A random-field ferromagnet on the honeycomb lattice, repeating every 32 sites

The infinite honeycomb lattice consists of the integer points (x, y) with x − y not divisible by 3, with metric R² = x² + xy + y². Spins σ = ±1 have H = −Σ J σσ′ − Σ η σ, with bonds on the pairs at R² = 1. The couplings have periods (4,4) and (−4,8). A cell's sites are a (1,0), b (0,1), c (2,1), d (0,2), e (1,2), f (3,2), g (−1,3), h (1,3), i (2,3), j (4,3), k (−1,4), l (0,4), m (2,4), n (3,4), o (−2,5), p (0,5), q (1,5), r (3,5), s (−2,6), t (−1,6), u (1,6), v (2,6), w (−3,7), x (−1,7), y (0,7), z (2,7), A (−2,8), B (0,8), C (1,8), D (−1,9), F (1,9), G (0,10). Two letters name a bond, which may cross into the next cell. Unless listed, J = 1 and η = 0.

Sample 1: η = −1 on a, n, q, w, z, D; η = 1 on j, r, A, B; η = −2 on h; η = 2 on k, o, t, u, v; η = −3 on c, e, i, l, p, s; η = 3 on d, g, x, y, C, F.
Sample 2: η = −1 on b, p, x, y; η = −2 on o; η = 2 on e, k, l, q; η = −3 on r, v, D; η = 3 on g, m, A.
Sample 3: η = −1 on h, t; η = 1 on a, e, k, p; η = −2 on f, l, v, w, F; η = 2 on c, m, s, x, y, A, D; η = −3 on r, u, B, C; η = 3 on b, g, i, n, q.
Sample 4: η = −1 on w; η = 1 on a, b, d, n, r, s, A; η = −2 on f, h, k, u, z, D, G; η = 2 on i, m, q, B; η = −3 on j, o, p, t, C; η = 3 on c, l, v, y.

Bound each sample's ground-state energy per cell, E₀, over all configurations of the infinite lattice.

Per cell, E = −S + 2W, where S is the sum of the strengths |J| and |η|, and W is that sum over the broken (positive) terms. A path of bonds between opposite fields, written [a…b], must break a bond or an end's field. If such paths are weighted so that those through each term add to at most its strength, their total weight is at most W. Those tried here repeat no letter and have at most 6 terms.

Sample 1 has S = 106. Its shortest candidates have 3 terms ([BD], [aA], [cA], [de], [gz], [jn], [jw], [kl], [nr], [os], [pt], [qu], [st], [vz], [zC]), and the best weights give W ≥ 11. Breaking de, kl, os, pt, qu, st, BD, j, n, z, A in every cell (a single letter is a field) would pay for these, but gives [abd] no break. Allowing up to 4, 5 terms (52, 128 candidates) gives 13, 14.
The certificate puts weight 1 on [de], [jw], [kl], [nr], [os], [pt], [qu], [st], [vz], [BD], [abd], [cAx], [ifGF], [swaA]. So E₀ ≥ −106 + 2·14 = −78.
Setting σ = −1 only on a, c, e, f, h, i, j, l, m, n, p, q, s, w, D, G breaks ab, aA, cA, de, kl, nr, os, pt, qu, st, BD, FG, j, z, so W = 14 and E₀ = −78. The shortest paths proved 79% of W.

Sample 2 has S = 80. Its shortest candidates have 3 terms ([ko], [lp], [pq], [xA]), and the best weights give W ≥ 3. Breaking ko, xA, p in every cell would pay for these, but gives [bdg] no break. Allowing up to 4, 5 terms (18, 38 candidates) gives 8, 11.
The certificate puts weight 1 on [ko], [lp], [bdg], [gzv], [mnr], [quv], [yxA], [AcD], [mifD], [qptx], [rbaA]. So E₀ ≥ −80 + 2·11 = −58.
Setting σ = +1 only on c, d, e, g, h, i, k, l, m, q, A breaks aA, bd, cD, fi, gz, ko, lp, mn, pq, qu, xA, so W = 11 and E₀ = −58. The shortest paths proved 27% of W.

Sample 3 has S = 105. Its shortest candidates have 3 terms ([BD], [aw], [br], [eh], [fD], [fi], [hi], [kl], [lp], [nr], [pt], [qu], [st], [sw], [tx], [uy], [yB]), and the best weights give W ≥ 14. Breaking aw, br, fi, fD, kl, lp, nr, qu, sw, uy, yB, BD, h, t in every cell would pay for these, but gives [ehl] no break. Allowing up to 4, 5 terms (50, 123 candidates) gives 16, 17.
The certificate puts weight 1 on [aw], [br], [fD], [fi], [hi], [kl], [lp], [nr], [qu], [sw], [tx], [uy], [yB], [BD], [gzv], [soF], [njGF]. So E₀ ≥ −105 + 2·17 = −71.
Setting σ = −1 only on f, j, r, u, v, w, z, B, C, F, G breaks aw, br, fi, fD, gz, jn, nr, oF, qu, sw, uy, yB, BD, h, l, t, so W = 17 and E₀ = −71. The shortest paths proved 82% of W.

Sample 4 has S = 105. Its shortest candidates have 3 terms ([BC], [BD], [aw], [cD], [fi], [hi], [hl], [jn], [kl], [lp], [os], [pq], [qu], [st], [sw], [uv], [uy], [vz]), and the best weights give W ≥ 15. Breaking aw, cD, fi, hi, hl, jn, kl, lp, pq, vz, BC, BD, s, u in every cell would pay for these, but gives [ceh] no break. Allowing up to 4 terms (53 candidates) gives 17.
The certificate puts weight 1 on [aw], [cD], [fi], [hl], [hi], [jn], [kl], [lp], [os], [pq], [uy], [uv], [vz], [BD], [BC], [dgk], [txy]. So E₀ ≥ −105 + 2·17 = −71.
Setting σ = −1 only on f, g, j, k, o, p, s, t, w, z, C, D, F, G breaks aw, cD, dg, fi, jn, kl, lp, pq, tx, vz, BC, BD, h, s, u, so W = 17 and E₀ = −71. The shortest paths proved 88% of W.

All this took 0.2 s, with the cell's paths already listed.